Bosons with three-body repulsion on the triangular lattice at fixed chemical potential: moment bootstrap

Each site of the infinite triangular lattice holds any number of bosons, n = b†b. A site has 6 neighbours.
H = −Σ_⟨ij⟩ (b_i†b_j + h.c.) + 30 Σ n_i(n_i − 1) + 20 Σ n_i(n_i − 1)(n_i − 2) − 42 Σ n_i.
Bound e, the lowest energy per site over all particle numbers.

Bounds and proved ranges are rounded outwards (lower ends down, upper ends up). Gaps come from the rounded bounds.

For a first lower bound, dropping (b_i − b_j)†(b_i − b_j) ≥ 0 from every bond leaves 30n(n − 1) + 20n(n − 1)(n − 2) − 48n on each site. For n = 0, 1, 2, … this convex function starts 0, −48, −36, 156, so e ≥ −48.

Trial states give the upper bounds −42 from mean-field theory, which has n = 1; −42.088 from a product of clusters of 4 sites. A pair gas starts from n = 1 everywhere, with energy −42. Exciting a bond to the normalized first-order correction to its two sites costs Δ = 60, with matrix element τ = 2. Let ψ be the square root of a distribution that excites disjoint bonds with weight y² each, y = 0.033. As ψ ≥ 0 and no off-diagonal element of H is positive, other hops can be dropped, and a bond that is excited with probability w adds at most w(Δ − 2τ/y). The monomer–dimer recursion gives w ≥ 0.001076. With 3 bonds per site that adds at most −0.197, so e ≤ −42.197.

The bootstrap works with the moments of a large periodic lattice's ground state, which stays a ground state when averaged over the space group, complex conjugation and the global phase. Let 1 be a neighbour of site 0, and average over the choices. Then
e = −42⟨n⟩ + 30⟨b†²b²⟩ + 20⟨b†³b³⟩ − 6⟨b₀†b₁⟩.
Minimizing this under constraints that the ground state obeys gives a lower bound. For any operators O, the matrix ⟨O†O′⟩ is positive (positivity), and ⟨[H, O]⟩ = 0 (stationarity). As no O can lower the energy, the matrix G(O, O′) = ½⟨O†[H, O′] + O′†[H, O]⟩ is positive too (stability). For example,
G(b, b) = 42⟨n⟩ − 60⟨b†²b²⟩ − 60⟨b†³b³⟩ + 6⟨b₀†b₁⟩
G(b†, b†) = −42 + 78⟨n⟩ + 240⟨b†²b²⟩ + 60⟨b†³b³⟩ − 6⟨b₀†b₁⟩
G(n, n) = 6⟨b₀†b₁⟩
G(b², b²) = 24⟨b†²b²⟩ − 240⟨b†³b³⟩ − 120⟨b†⁴b⁴⟩ + 12⟨b₀†²b₀b₁⟩
G(b†b², b†b²) = −18⟨b†²b²⟩ − 378⟨b†³b³⟩ − 360⟨b†⁴b⁴⟩ − 60⟨b†⁵b⁵⟩ + 12⟨b₀†²b₀b₁⟩ + 6⟨b₀†³b₀²b₁⟩
G(b†², b†²) = −48 + 1344⟨n⟩ + 2856⟨b†²b²⟩ + 1200⟨b†³b³⟩ + 120⟨b†⁴b⁴⟩ − 24⟨b₀†b₁⟩ − 12⟨b₀†²b₀b₁⟩
G(b, b†b²) = −18⟨b†²b²⟩ − 180⟨b†³b³⟩ − 60⟨b†⁴b⁴⟩ + 6⟨b₀†²b₀b₁⟩

The first rung is positivity for the operators 1, b₀², b₀³, and b, b† and n on site 0 and its 6 neighbours. Later rungs add stationarity and stability, which grow with the moments in use, and these groups of operators with their adjoints (not counting any that the first rung has):
hops (12 operators): b_i†b_j, n_j on bonds at site 0
far (24 operators): b within two steps
cubics (62 operators): b_i, n_i b_i, n_i b_j, b_i†b_j² on the hops' bonds
pairs (25 operators): b_i², b_i b_j there
quartics (37 operators): b_i†²b_i², b_i†²b_i b_j, n_i n_j there
integers: ⟨O†(n₀ − m)(n₀ − m − 1)O′⟩ is positive, for m = 0…3 and O of degree 2 or less
Each dual certificate is checked in interval arithmetic. Its residual is controlled by a priori bounds ⟨b†ᵏbᵏ⟩ ≤ 1.8, 1.5, 0.51, 0.14, … for k = 1, 2, …, which follow from G(bᵏ, bᵏ) ≥ 0.

Each row keeps the earlier constraints. Where there was a choice, the first column shows the gap that each candidate would leave, and the best was taken. Gaps to −42.197 are relative to the size of the best trial state's retained hopping energy, which is 0.391.
gap if added | added | moments | largest matrix | e ≥ | gap | seconds (other candidates excluded)
– | first rung | 9 | 8 | −50.701 | 2175% | 0.02
– | stationarity and stability | 17 | 8 | −50.701 | 2175% | 0.02
hops 618%, far 2175%, cubics 648%, pairs 2175%, quartics 1160%, integers 1484% | hops | 26 | 20 | −44.613 | 618% | 0.03
far 618%, cubics 436%, pairs 484%, quartics 41%, integers 618%* | quartics | 184 | 57 | −42.359 | 41% | 0.2
far 41%, cubics 30%, pairs 35%, integers 25% | integers | 184 | 57 | −42.293 | 25% | 0.2
far 25%, cubics 21%, pairs 23% | cubics | 196 | 57 | −42.280 | 21% | 0.3
far 17%, pairs 21% | far | 220 | 57 | −42.263 | 17% | 0.4
– | pairs | 245 | 57 | −42.260 | 16% | 0.6
The last rung has 9 stationarity equations. Its gap is 30% without stability, 27% without quartics, 26% without integers, 23% without cubics, 21% without far, 20% without hops, 17% without pairs and still 16% without stationarity. An asterisk means that the solver stalled short of the optimum, and the entry is the best that was certified with those constraints or some of them.

Some optimal moments of the first and last rungs follow. They are uncertified, and quantities at an optimum use their unrounded values. Extremizing a moment on the last rung, with the energy held below the best trial state's, proves a range for it. A dash marks a first-rung moment that isn't in e.
moment | first rung | last rung | proved range
⟨n⟩ | 1.300 | 1.005 | 0.998 to 1.031
⟨b†²b²⟩ | 0.390 | 0.021 | 0.005 to 0.074
⟨b₀†b₁⟩ | 1.30 | 0.11 | 0.05 to 0.20
⟨n₀n₁⟩ | – | 1.008 | 0.993 to 1.058
⟨b†³b³⟩ | 0.0000 | 0.00004 | −0.0001 to 0.0028
The bounds leave open whether the density is exactly 1. In all, −42.260 ≤ e ≤ −42.197. Fitted to the last rung's moments, the operator A ≈ b₀ + 18n₀b₀ − 1.03 Σ_j b_j + 0.71n₀ Σ_j b_j − 2.48 Σ_j n_j b_j has ⟨A†A⟩ = 0.0085 before rounding, against 1.0 for its first term alone, so its square is a nearly tight constraint.

With stationarity, stability, hops, quartics and integers added, at other chemical potentials:
coefficient of Σ n | e ≥ | trial state's e | ⟨n⟩
−12 | −12.33 | −12.19 | 0.969 to 1.003
−27 | −27.298 | −27.197 | 0.992 to 1.006
−57 | −60.23 | −59.06 | 1.15 to 1.70
−72 | −85.17 | −84.19 | 1.64 to 2.01